13 repelling beads joined by 15 springs into two beads bridged by strands of 3, 3, 4 and 5 springs

Classical beads a to m move in a plane. Each of the springs ab, af, ai, am, bc, cd, de, dg, dj, ef, gh, hi, jk, kl, lm has the energy r²/2, and each of the 78 pairs of beads adds −ln r, r being their distance. Springs can cross. Enclose the lowest energy E₀.

Bounds are rounded outwards (lower ones down, upper ones up), the best c down, and energies in other dimensions up. Unless stated otherwise, gaps come from the printed bounds.

For any w > 0, −ln r ≥ m(w) − wr²/2 with m = (1 + ln w)/2, and equality at w = 1/r². Giving each pair a weight w leaves Σ m(w) plus a quadratic form in the positions, with the matrix Ω = L − L(w), where L is the springs' graph Laplacian and L(w) that of the weights. So Ω ⪰ 0 proves E₀ ≥ Σ m(w).

Equal weights. The degrees are 4, 2, 2, 4, 2, 2, 2, 2, 2, 2, 2, 2, 2, and det(λ − L) = λ(λ − 1)(λ − 3)(λ⁵ − 12λ⁴ + 50λ³ − 87λ² + 59λ − 13)(λ⁵ − 14λ⁴ + 72λ³ − 169λ² + 179λ − 67). Its lowest nonzero root, 0.4478, must cover the eigenvalue 13w of L(w), so w = 0.03444 (rounded down) and E₀ ≥ −92.38.

Paths. There are 15, 23, 28, 12 pairs at graph distances D = 1, 2, 3, 4. Try w = c/D². By Cauchy–Schwarz a pair's r² is at most D times the sum of r² along a shortest path, so it loads each spring there by c/D, shared equally among such paths. The loads, divided by c, are
am dj: 1 + 4/2 + 7/3 + 6/4 = 6.8333
ai dg: 1 + 4/2 + 7/3 + 3/4 = 6.0833
ab af cd de: 1 + 4/2 + (11/2)/3 + (5/3)/4 = 5.25
jk lm: 1 + 2/2 + 5/3 + (14/3)/4 = 4.8333
gh hi: 1 + 2/2 + 5/3 + 3/4 = 4.4167
bc ef: 1 + 2/2 + (11/2)/3 + (5/3)/4 = 4.25
kl: 1 + 2/2 + 3/3 + (14/3)/4 = 4.1667
Loads up to 1 keep Ω ⪰ 0, so c ≈ 0.1463. The unrounded c gives m ≈ −0.46091, −1.15405, −1.55952, −1.84720 and E₀ ≥ −99.29. Testing Ω directly allows c = 0.2338, for −81.02.

Free weights. E is convex in the Gram matrix of the beads, so its minimum in 12 dimensions is easy to find, and its unrounded distances give the best w, here rounded down.
pairs | D | r | w | m | r in 2D
ab af cd de | 1 | 2.149 | 0.216 | −0.2662 | 1.52–1.56
ai dg | 1 | 2.660 | 0.141 | −0.4795 | 2.93
am dj | 1 | 2.949 | 0.114 | −0.5858 | 3.10
bc ef | 1 | 1.851 | 0.291 | −0.1172 | 1.91–1.96
gh hi | 1 | 1.962 | 0.259 | −0.1755 | 2.17
jk lm | 1 | 2.218 | 0.203 | −0.2973 | 2.34
kl | 1 | 1.893 | 0.279 | −0.1383 | 2.06
ac ae bd df | 2 | 3.369 | 0.0881 | −0.7146 | 3.23–3.28
ah dh | 2 | 4.203 | 0.0566 | −0.9359 | 4.60
al dk | 2 | 4.906 | 0.0415 | −1.0910 | 5.12
bf ce | 2 | 3.069 | 0.106 | −0.6222 | 2.02
bi cg eg fi | 2 | 3.650 | 0.075 | −0.7951 | 2.05–3.98
bm cj ej fm | 2 | 4.178 | 0.0572 | −0.9306 | 2.56–4.37
gi | 2 | 3.196 | 0.0978 | −0.6624 | 3.66
gj im | 2 | 5.111 | 0.0382 | −1.1325 | 6.03
jl km | 2 | 3.590 | 0.0776 | −0.7781 | 3.92
ad | 3 | 3.635 | 0.0756 | −0.7911 | 4.25
ag di | 3 | 4.324 | 0.0534 | −0.9650 | 4.92
ak dl | 3 | 5.563 | 0.0323 | −1.2163 | 5.91
be cf | 3 | 3.584 | 0.0778 | −0.7768 | 2.80
bg ci ei fg | 3 | 4.386 | 0.0519 | −0.9792 | 3.37–4.78
bh ch eh fh | 3 | 4.680 | 0.0456 | −1.0439 | 3.18–5.13
bj cm em fj | 3 | 5.024 | 0.0396 | −1.1145 | 3.96–5.34
bl ck ek fl | 3 | 5.751 | 0.0302 | −1.2500 | 4.04–6.06
gk il | 3 | 6.900 | 0.021 | −1.4316 | 7.96
hj hm | 3 | 6.485 | 0.0237 | −1.3711 | 7.55
jm | 3 | 4.208 | 0.0564 | −0.9376 | 4.77
aj dm | 4 | 4.899 | 0.0416 | −1.0898 | 5.47
bk cl el fk | 4 | 6.048 | 0.0273 | −1.3004 | 4.50–6.38
gl ik | 4 | 7.325 | 0.0186 | −1.4923 | 8.42
gm ij | 4 | 6.291 | 0.0252 | −1.3405 | 7.34
hk hl | 4 | 7.919 | 0.0159 | −1.5707 | 9.14
Ω has the diagonal 2.836, 0.894, 0.894, 2.836, 0.894, 0.894, 1.092, 1.107, 1.092, 1.227, 1.196, 1.196, 1.227, and exact elimination finds only the positive pivots 2.84, 0.678, 0.200, 0.527, 0.642, 0.006, 0.646, 0.315, 0.005, 0.199, 0.01, 0.009. So E₀ ≥ −71.05. Weights of 14 digits (0.02 s) give −70.99, and with the best of 150 descents in 2D,
−70.99 ≤ E₀ ≤ −67.94.

Relative to the spring energy, which the virial theorem fixes at 39, the gap is 63% with equal weights, 80% with paths, 34% with the best c and 7.8% with free weights. The relaxed optimum spans 4 dimensions (numerically), with Σx² = 76.8, 25.8, 16.9, 9.42 along its principal axes. The trial has Σx² = 104, 33.0. Of the gap, from unrounded values, 2.1% is the quadratic form Ω, and the tangents lose 97.9%, led by the rows of bi (16.1%), ab (12.0%) and bm (11.8%). The best energies found in 1D (−53.77) and in 3D (−70.54) obey the same bound.